Stretching zero-point energy of 3-thietanone

Consider the 4 bonds to hydrogen of 3-thietanone (SMILES O=C1CSC1), leaving out all other motion: 1, 2, 3 and 4 are C–H (1.102 Å, a = 1.96 Å⁻¹). With Δrᵢ a bond's extension and aᵢ its Morse parameter, let xᵢ = aᵢΔrᵢ ∈ ℝ, pᵢ = −i∂/∂xᵢ and yᵢ = 1 − exp(−xᵢ). Wilson's kinetic matrix and B3LYP/def2-SVP force constants, rounded and without couplings under 0.4%, give symmetric matrices g and f. In cm⁻¹, H = p·gp + y·fy, with

p·gp = 69.7(p₁² + p₂² + p₃² + p₄²) − 3.5(p₁p₂ + p₃p₄),
y·fy = 34400(y₁² + y₂² + y₃² + y₄²) + 440(y₁y₂ + y₃y₄).

Bound its lowest eigenvalue E. All claims are about this model, not about experiment.

Bounds, including any figure marked "at least", are rounded outwards (lower ones down, upper ones up); within lower bounds, ε and d·η/2 are rounded up, and the bonds' energies down. The percentages below come from the printed numbers.

Uncoupled, each bond would be a Morse oscillator with energy √(gᵢᵢfᵢᵢ) − gᵢᵢ/4, in all 4·1531.0194 = 6124.0776. Since |2gᵢⱼpᵢpⱼ| ≤ ε(gᵢᵢpᵢ² + gⱼⱼpⱼ²) for ε = |gᵢⱼ|/√(gᵢᵢgⱼⱼ), and likewise for f, paying for the cross terms leaves the shares (0.974, 0.974, 0.974, 0.974) of the gᵢᵢ and (0.993, 0.993, 0.993, 0.993) of the fᵢᵢ. So E ≥ 4·1505.85 = 6023.4, and with one quantum in bond 1 the next level is at least 8933.27.

Completing a square with any vector field F(x) gives p·gp ≥ div F − F·g⁻¹F. Take F = N(y − η) for a matrix N with diagonal d, so that div F = Σdᵢ(1 − yᵢ), and put η = f⁻¹d/2. What remains is a quadratic form, and

E ≥ tr N − d·η/2 whenever f − Nᵀg⁻¹N ⪰ 0.

For N = diag(1533.7, 1533.7, 1533.7, 1533.7) that matrix has the pivots 631, 5.68, 631, 5.68, and E ≥ 6134.8 − 67.95. The choice N = √(gf) makes the matrix vanish. Its trace is half the sum of the harmonic frequencies 3067.5, 3067.5, 3125.5, 3125.5, which before their rounding is at least 6193.0090. It has d = (1548.25, 1548.25, 1548.25, 1548.25) and η = (0.0224, 0.0224, 0.0224, 0.0224), whose unrounded values give d·η/2 ≤ 69.2399. A rounded version that passes the test exactly is N = [1548.25, −14.49, 0, 0; −14.49, 1548.25, 0, 0; 0, 0, 1548.25, −14.49; 0, 0, −14.49, 1548.25], which gives 6123.760.

From above, take the product of exp(−bᵢ(1 − mᵢ)xᵢ + bᵢyᵢ), with b = (22.22, 22.22, 22.22, 22.22) and means ⟨y⟩ = m = (0.0224, 0.0224, 0.0224, 0.0224). Its energy is 3028.085 (kinetic) + 3026.952 (variances) + 69.484 (m·fm). Ritz's method multiplies it by polynomials in y. Each distance below is to the best opposite bound, 6123.774942 or 6123.774943, relative to the anharmonic correction 69.2399.

method | bound | distance | time
N diagonal | ≥ 6066.85 | 82% | 20 ms
N on bonds that meet (8 entries) | ≥ 6123.7691 | 0.0084% | 20 ms
N full (16 entries) | ≥ 6123.7691 | 0.0084% | 4 ms
degree 0 (1 function) | ≤ 6124.53 | 1.1% | 20 ms
degree 2 (15 functions) | ≤ 6123.787 | 0.017% | 30 ms
degree 4 (70 functions) | ≤ 6123.774954 | 1.7×10⁻⁵% | 30 ms
degree 6 (210 functions) | ≤ 6123.774943 | 1.4×10⁻⁶% | 50 ms

Temple's inequality, with the variance 0.0009279 at degree 6 and the next level's bound 8933.27, gives E ≥ 6123.774942. That beats the full N. So 6123.774942 ≤ E ≤ 6123.774943 for 3-thietanone, and the uncoupled value is too high by at least 0.30.

Forcing some entries of N to zero, and maximizing its trace again, shows what the 3 kinds of pair with the largest |NᵢⱼNⱼᵢ| are worth; the loss is the fall in the lower bound. Couplings are relative to the geometric mean of the diagonal, and the correlation of the y's is the Ritz state's.

pairs | bonds | in g | in f | correlation | loss
(1,2) (3,4) | C–H, C–H | −0.025 | 0.006 | −0.016 | 57
(1,3) (2,4) | C–H, C–H | 0 | 0 | −1×10⁻¹¹ | <0.3
(1,4) (2,3) | C–H, C–H | 0 | 0 | −1×10⁻¹¹ | <0.3

For other masses, recalculate the full N, and the Ritz value at degree 6 with b and m adapted to the new g. A deuteron on bond 1 makes g₁₁ = 37.6 and 5720.4317 ≤ E ≤ 5720.4382.

Gaps and ratios use the printed bounds unless stated. Intermediate decimals and uncertified values are each rounded from full precision. The final lower bound is from Temple's inequality. The rounded N that is printed proves less.